Contact forces on a line: energy bounds for ABC with masses 3 : 4 : 3

Particles on a continuous line, at zero total momentum, have H = Σpᵢ²/2mᵢ − Σgᵢⱼ δ(xᵢ − xⱼ), with ħ = 1, masses m_A = 3, m_B = 4 and m_C = 3, and couplings g_AC = 1, g_BC = 1 and g_AB = 1, 2 or 5. Bound the bottom E of the spectrum of ABC, and test its stability.

Bounds given as decimals are rounded outwards (lower ones down, upper ones up), and decimal values of ε down. Percentages come from the printed numbers.

Pairs. If the kinetic energy is shared out as Σaᵢⱼpᵢⱼ², with pᵢⱼ conjugate to xᵢ − xⱼ, each attractive pair contributes at least −g²/4a. With μ the reduced mass, the naive a = 1/(4μ) drops the pairs' overall motion, and Hall and Post's a = (mᵢ + mⱼ)/(2μΣm) does not. Their optimized version also mixes spectators' momenta into each pᵢⱼ (particles are numbered alphabetically). Percentages are gaps to the best upper bound, relative to its size.
For g_AB = 1, the attractive pairs AB, AC and BC get a = (7/48, 1/6, 7/48) and E ≥ −12/7 − 3/2 − 12/7 = −69/14 (50%), or a = (49/240, 1/5, 49/240) and E ≥ −60/49 − 5/4 − 60/49 ≥ −3.699 (13%). With p₁₂ = (p₁ − p₂)/2 − (1/18)p₃, p₁₃ = (p₁ − p₃)/2 and p₂₃ = (p₂ − p₃)/2 + (1/18)p₁, the shares can be a = (0.19970, 0.21005, 0.19970), rounded down, and E ≥ −3.694 (12%).
For g_AB = 2, the attractive pairs AB, AC and BC get a = (7/48, 1/6, 7/48) and E ≥ −48/7 − 3/2 − 12/7 = −141/14 (61%), or a = (49/240, 1/5, 49/240) and E ≥ −240/49 − 5/4 − 60/49 ≥ −7.373 (18%). With p₁₂ = (p₁ − p₂)/2 − (1/18)p₃, p₁₃ = (p₁ − p₃)/2 + (1/6)p₂ and p₂₃ = (p₂ − p₃)/2 + (3/14)p₁, the shares can be a = (0.2594, 0.1689, 0.1653), rounded down, and E ≥ −6.848 (9.3%).
For g_AB = 5, the attractive pairs AB, AC and BC get a = (7/48, 1/6, 7/48) and E ≥ −300/7 − 3/2 − 12/7 = −645/14 (86%), or a = (49/240, 1/5, 49/240) and E ≥ −1500/49 − 5/4 − 60/49 ≥ −33.09 (33%). With p₁₂ = (p₁ − p₂)/2 − (1/16)p₃, p₁₃ = (p₁ − p₃)/2 + (11/28)p₂ and p₂₃ = (p₂ − p₃)/2 + (17/41)p₁, the shares can be a = (0.2891, 0.1325, 0.1306), rounded down, and E ≥ −25.42 (2.4%).

Orderings. Cut space into the orderings of the particles, and split each contact's g into shares y and y′ for the two orderings that meet there. In one ordering, give the particles numbers u that step up by y from left to right. Completing the squares |∂ᵢΨ + 2mᵢuᵢΨ|², with Σmu shifted to 0, absorbs those shares and leaves the energy ε = −2[Σmu² − (Σmu)²/Σm], so E ≥ min ε. One choice is y = g/2. Another is Barta's, 2mᵢuᵢ = −∂ᵢ ln ψ for ψ = exp(−Σκᵢⱼ|xᵢ − xⱼ|) with κ = μg, and then ε is ψ's local energy. Mirror images are counted together.
For g_AB = 1, κ = 12/7 (AB), 3/2 (AC) and 12/7 (BC).
ordering | ε for y = g/2 | 2mu from ψ | its ε
ABC | −3 | −45/14, 0, 45/14 | −3.444
ACB | −69/20 | −45/14, −3/14, 24/7 | −3.199
BAC | −69/20 | −24/7, 3/14, 45/14 | −3.199
Halving is limited by ACB, where u = (0, 1/2, 1) and E ≥ −2[19/4 − (11/2)²/10] = −69/20 (5.0%). Barta's choice is limited by ABC, and gives E ≥ −3.444 (4.8%).
For g_AB = 2, κ = 24/7 (AB), 3/2 (AC) and 12/7 (BC).
ordering | ε for y = g/2 | 2mu from ψ | its ε
ABC | −141/20 | −69/14, 12/7, 45/14 | −6.138
ACB | −69/20 | −69/14, −3/14, 36/7 | −7.363
BAC | −33/4 | −36/7, 27/14, 45/14 | −5.648
Halving is limited by BAC, where u = (0, 1, 3/2) and E ≥ −2[39/4 − (15/2)²/10] = −33/4 (32%). Barta's choice is limited by ACB, and gives E ≥ −7.363 (18%).
For g_AB = 5, κ = 60/7 (AB), 3/2 (AC) and 12/7 (BC).
ordering | ε for y = g/2 | 2mu from ψ | its ε
ABC | −159/5 | −141/14, 48/7, 45/14 | −24.51
ACB | −69/20 | −141/14, −3/14, 72/7 | −30.14
BAC | −741/20 | −72/7, 99/14, 45/14 | −23.29
Halving is limited by BAC, where u = (0, 5/2, 3) and E ≥ −2[183/4 − (33/2)²/10] = −741/20 (49%). Barta's choice is limited by ACB, and gives E ≥ −30.14 (21%).

Best shares. Maximizing min ε, with y + y′ ≥ g at each contact, is a convex problem, whose solution is rounded here. The last column compares its multipliers with the orderings' probabilities in the best one-term trial state, each rounded so that they add up to 1. For g_AB = 1:
ordering | y | ε | probability
ABC | 0.523, 0.523 | −3.283 | 0.357 / 0.354
ACB | 0.5, 0.477 | −3.287 | 0.322 / 0.323
BAC | 0.477, 0.5 | −3.287 | 0.321 / 0.323
So E ≥ −3.287, and with six decimals in y, E ≥ −3.28530 (0.014%, 0.06 s).
For g_AB = 2:
ordering | y | ε | probability
ABC | 1.017, 0.37 | −6.274 | 0.380 / 0.385
ACB | 0.722, 0.63 | −6.278 | 0.271 / 0.252
BAC | 0.983, 0.278 | −6.275 | 0.349 / 0.363
So E ≥ −6.278, and with six decimals in y, E ≥ −6.2751 (0.15%, 0.01 s).
For g_AB = 5:
ordering | y | ε | probability
ABC | 2.508, −0.189 | −24.87 | 0.426 / 0.422
ACB | 1.504, 1.189 | −24.87 | 0.170 / 0.156
BAC | 2.492, −0.504 | −24.85 | 0.404 / 0.422
So E ≥ −24.87, and with six decimals in y, E ≥ −24.858 (0.15%, 0.01 s).

Upper bounds. The state exp(−Σ c × gap between neighbours) is continuous if each rate c depends only on the two groups that the gap separates, and an ordering then has weight Π1/c, as does its mirror image.
For g_AB = 1, ψ has c = 45/14 (A|BC), 24/7 (B|AC) and 45/14 (C|AB), and the weighted mean of its unrounded ε gives E ≤ −3.284. Rates (3.2, 3.5, 3.2) give −3.28430, and a sum of six such terms gives −3.28483 (0.4 s).
For g_AB = 2, ψ has c = 69/14 (A|BC), 36/7 (B|AC) and 45/14 (C|AB), and the weighted mean of its unrounded ε gives E ≤ −6.252. Rates (4.9, 5.2, 3.4) give −6.2602, and a sum of six such terms gives −6.2657 (0.9 s).
For g_AB = 5, ψ has c = 141/14 (A|BC), 72/7 (B|AC) and 45/14 (C|AB), and the weighted mean of its unrounded ε gives E ≤ −99/4. Rates (10, 10, 3.7) give −24.768, and a sum of six such terms gives −24.821 (0.4 s).

Result. The same method bounds the fragments, whose energies are the break-up thresholds. For g_AB = 1, −3.28530 ≤ E ≤ −3.28483. The thresholds obey E(AB) ≥ −6/7, E(BC) ≥ −6/7 and E(AC) ≥ −3/4, so ABC is stable by at least 2.4. For g_AB = 2, −6.2751 ≤ E ≤ −6.2657. The thresholds obey E(AB) ≥ −24/7, E(BC) ≥ −6/7 and E(AC) ≥ −3/4, so ABC is stable by at least 2.8. For g_AB = 5, −24.858 ≤ E ≤ −24.821. The thresholds obey E(AB) ≥ −150/7, E(BC) ≥ −6/7 and E(AC) ≥ −3/4, so ABC is stable by at least 3.3.